Electron capture from Li²⁺ (n = 3) into S¹⁵⁺ (n = 12)

An electron in ℝ³ has H = −½Δ − 16/r_A − 3/r_B in atomic units, with A and B fixed R apart. In ξ = (r_A+r_B)/R and η = (r_B−r_A)/R, the level 13qπ of SLi¹⁸⁺ has axial angular momentum m = 1, no node in ξ and 11 nodes in η, and 14rπ has one more in η (the names are those of the united atom). How close do their energies E come for 25 ≤ R ≤ 40?

Bounds are rounded outwards (lower ones down, upper ones up). Percentages and the tables' bounds on the gap come from the printed numbers.

A's n = 12 parabolic state with n₁ = 0, n₂ = 10 has E ≈ −8/9 − 3/R − 135/(4R²) − 385.6/R³, and B's n = 3 state with n₂ = 1 has E ≈ −1/2 − 16/R − 24/R² + 16/R³. To order 1/R these uncertified curves meet at 13/(7/18) = 33.4, and with all their terms at 31.6. Their combinations have 10 + 1 = 11 or 12 nodes in η.

With E = −2p²/R², 2r_Ar_B(H−E) is the sum of X = −∂(ξ²−1)∂ + 1/(ξ²−1) + p²(ξ²−1) − 19Rξ on ξ > 1 and Y = −∂(1−η²)∂ + 1/(1−η²) + p²(1−η²) − 13Rη on |η| < 1. Both levels use X's lowest eigenvalue α, with Y's twelfth or 13th β. Those never coincide, so 13qπ and 14rπ can't cross. As α + β grows with p and vanishes at a level, the level is above a trial energy exactly when α + β > 0 there. On Laguerre and Legendre series, X and Y are diagonal plus a sum of squares. Dropping the squares beyond a cut gives exact floors under α and β, and zeroing the coefficients beyond it gives ceilings.
At R = 31.05 and p = 22.425, 13qπ has α ≤ −528.51 and β ≤ 528.41, so α + β ≤ −0.1, and 14rπ has α ≥ −528.52 and β ≥ 528.61, so α + β ≥ 0.09. In Y, 502.9(1−η²) − 403.7η crests at η = −0.40 with the value 583.9, 55.5 above 13qπ's β ≈ 528.4, so the electron has to tunnel from B to A.

At 31.05, cuts at N Laguerre and L Legendre terms give:
N | L | 13qπ | 14rπ | apart by at least | time
3 | 29 | [−1.084, −1.043] | [−1.072, −1.024] | overlap | 30 ms
3 | 32 | [−1.0519, −1.0432] | [−1.0457, −1.0411] | overlap | 30 ms
3 | 35 | [−1.0458, −1.0435] | [−1.0445, −1.0427] | overlap | 30 ms
4 | 35 | [−1.04372, −1.04356] | [−1.04295, −1.04281] | 0.00061 | 30 ms
4 | 38 | [−1.043606, −1.043585] | [−1.042858, −1.042837] | 0.000727 | 40 ms
5 | 38 | [−1.043588, −1.043586] | [−1.042841, −1.042838] | 0.000745 | 30 ms

From 25 to 40 the two trade places. The last column has each one's probability (uncertified) of being on B's side of the crest in Y's potential.
R | 13qπ | 14rπ | gap ≤ | on B
25 | [−1.188, −1.187] | [−1.120, −1.119] | 0.069 | 0.96, 0.10
30.9 | [−1.0462, −1.0461] | [−1.0444, −1.0443] | 0.0019 | 0.94, 0.06
31 | [−1.04436, −1.04435] | [−1.04343, −1.04342] | 0.00094 | 0.78, 0.22
31.05 | [−1.0435867, −1.0435866] | [−1.0428389, −1.0428388] | 0.000748 | 0.50, 0.50
31.1 | [−1.04299, −1.04298] | [−1.04210, −1.04209] | 0.00090 | 0.21, 0.79
31.2 | [−1.0421, −1.0420] | [−1.0404, −1.0403] | 0.0018 | 0.04, 0.96
40 | [−0.994, −0.993] | [−0.916, −0.915] | 0.079 | <0.01, >0.99

A table says nothing between its rows, but the product RE falls as R grows, by the virial theorem. So on a stretch [x, y] the gap is at least (y × 14rπ's floor at y − x × 13qπ's ceiling at x)/y. For instance,
on [37.1, 40], (37.1×1.005 − 40×0.916)/40 ≥ 0.0161;
on [35.2, 37.1], (35.2×1.015 − 37.1×0.95)/37.1 ≥ 0.0130;
on [33.9, 35.2], (33.9×1.022 − 35.2×0.976)/35.2 ≥ 0.00825;
on [31.0591, 31.069], (31.0591×1.04346 − 31.069×1.04258)/31.069 ≥ 0.000547;
on [31.0494, 31.0591], (31.0494×1.04359 − 31.0591×1.04272)/31.0591 ≥ 0.000544;
on [31.04, 31.0494], (31.04×1.04372 − 31.0494×1.04285)/31.0494 ≥ 0.000554;
on [26.4, 28], (26.4×1.147 − 28×1.074)/28 ≥ 0.00745;
on [25, 26.4], (25×1.187 − 26.4×1.097)/26.4 ≥ 0.0270.
37 stretches prove a gap of at least 0.000500, 64 stretches (3.5 s) prove 0.000700, and 108 stretches (4.7 s) prove 0.000735. So the least gap is in [0.000735, 0.000748], which fixes it to 1.8%; its top end is 0.15% of Li²⁺'s n = 3 binding energy.

The slopes of the two series differ by 13/R² − 19.5/R³ − 1205/R⁴ = 0.0115 at R = 31.1. With that, Landau–Zener theory (no bound) gives even odds of capture in one passage at the radial speed π(0.000748)²/(2 ln 2 × 0.0115) = 0.00011.